Do the charges −1, −0.95 and 0.95 bind at masses 1, 0.8 and 1?

In the 3D continuum (ħ = 1), three particles with masses 1, 0.8 and 1 and charges −1, −0.95 and 0.95 have
H = p₁²/2 + 5p₂²/8 + p₃²/2 + 0.95/r₁₂ − 0.95/r₁₃ − 0.9025/r₂₃.
E is the bottom of the spectrum at zero total momentum, with no exchange symmetry imposed.

Final and intermediate bounds are rounded outwards (lower ones down, upper ones up), with their coefficients rounded in the safe direction. The percentage comes from the printed numbers.

1. The threshold. The atom 13 has reduced mass 1/2 and energy −0.225625 and the atom 23 has reduced mass 4/9 and energy −130321/720000, so binding means E < −0.225625. Far away, particle 2 feels 0.0475/r, so any binding has to come from short distances.

2. One exponential. Any state's mean energy bounds E from above. Put r₁₂ = x + y, r₁₃ = x + z, r₂₃ = y + z, with volume r₁₂r₁₃r₂₃ dx dy dz. For the weight exp(−αx − βy − γz), let Π = αβγ. In units of 1/Π³, the overlap (the integral of 1) is 2(α + β + γ)(αβ + αγ + βγ) − 4Π, and the integral of 1/r₁₂ is 2α²β² + (α + β + γ)Π. By parts, ψ = e^(−F) has ⟨p²⟩ = ⟨∇²F⟩/2. Between two exponentials with exponents a, b and a′, b′ at a particle, its p² gives (a + b)(a′ + b′) − (ab′ + a′b)(1 − cos θ), with θ the angle there, and the integral of 1 − cos θ₁ is 4α²(β + γ). Take ψ = exp(−13r₁₃/2 − r₂₃/2).
ψ² has (α, β, γ) = (13, 1, 14), Π = 182 and overlap 2·28·209 − 4·182 = 10976. 1/r₁₂ gives 2·13² + 5096 = 5434, 1/r₁₃ gives 2·182² + 5096 = 71344 and 1/r₂₃ gives 2·14² + 5096 = 5488.
Then p₁² gives (13/2)·71344 = 463736, p₂² gives (1/2)·5488 = 2744 and p₃² gives (13/2)·71344 + (1/2)·5488 = 466480. The kinetic energy is (1/2)·463736 + (5/8)·2744 + (1/2)·466480 = 466823 and the net attraction is −0.95·5434 + 0.95·71344 + 0.9025·5488 = 67567.42.
Multiplying the exponents by λ gives ⟨H⟩ ≤ 42.5313λ² − 6.15592λ. At λ ≈ 0.07237, E ≤ −6.15592²/(4·42.5313) ≤ −0.22274. That is 1.3% above −0.225625.

3. Two exponentials. Take ψ = φ + χ/2, with φ = exp(−14r₁₃ − r₂₃) and χ = exp(−5r₁₃ − 11r₂₃).
φ² has (α, β, γ) = (28, 2, 30), Π = 1680 and overlap 2·60·956 − 4·1680 = 108000. 1/r₁₂ gives 2·56² + 100800 = 107072, 1/r₁₃ gives 2·840² + 100800 = 1512000 and 1/r₂₃ gives 2·60² + 100800 = 108000.
Then p₁² gives 14·1512000 = 21168000, p₂² gives 108000 and p₃² gives 14·1512000 + 108000 = 21276000. The kinetic energy is (1/2)·21168000 + (5/8)·108000 + (1/2)·21276000 = 21289500 and the net attraction is −0.95·107072 + 0.95·1512000 + 0.9025·108000 = 1432151.6.
φχ has (α, β, γ) = (19, 12, 31), Π = 7068 and overlap 2·62·1189 − 4·7068 = 119164. 1/r₁₂ gives 2·228² + 438216 = 542184, 1/r₁₃ gives 2·589² + 438216 = 1132058 and 1/r₂₃ gives 2·372² + 438216 = 714984. The three 1 − cos θ give 62092, 28800 and 119164.
Then p₁² gives 70·119164 = 8341480, p₂² gives 11·119164 = 1310804 and p₃² gives 240·119164 − 159·119164 = 9652284. The kinetic energy is (1/2)·8341480 + (5/8)·1310804 + (1/2)·9652284 = 19632269/2 and the net attraction is −0.95·542184 + 0.95·1132058 + 0.9025·714984 = 1205653.36.
χ² has (α, β, γ) = (10, 22, 32), Π = 7040 and overlap 2·64·1244 − 4·7040 = 131072. 1/r₁₂ gives 2·220² + 450560 = 547360, 1/r₁₃ gives 2·320² + 450560 = 655360 and 1/r₂₃ gives 2·704² + 450560 = 1441792.
Then p₁² gives 5·655360 = 3276800, p₂² gives 11·1441792 = 15859712 and p₃² gives 5·655360 + 11·1441792 = 19136512. The kinetic energy is (1/2)·3276800 + (5/8)·15859712 + (1/2)·19136512 = 21118976 and the net attraction is −0.95·547360 + 0.95·655360 + 0.9025·1441792 = 1403817.28.
Relative to φ², the other two have the weights (140/589)³ ≈ 0.01342883 and (1/4)·(21/88)³ ≈ 0.003397425. The sums are about 110045.5 for the norm, 21493070 for the kinetic energy and 1453111 for the attraction.
Multiplying the exponents by λ gives ⟨H⟩ ≤ 195.311λ² − 13.2046λ. At λ ≈ 0.03380, E ≤ −13.2046²/(4·195.311) ≤ −0.22318.

Result: E ≤ −0.225625, the threshold itself. The trial states reach only −0.22318, so they fail to prove binding. Their failure doesn't prove its absence.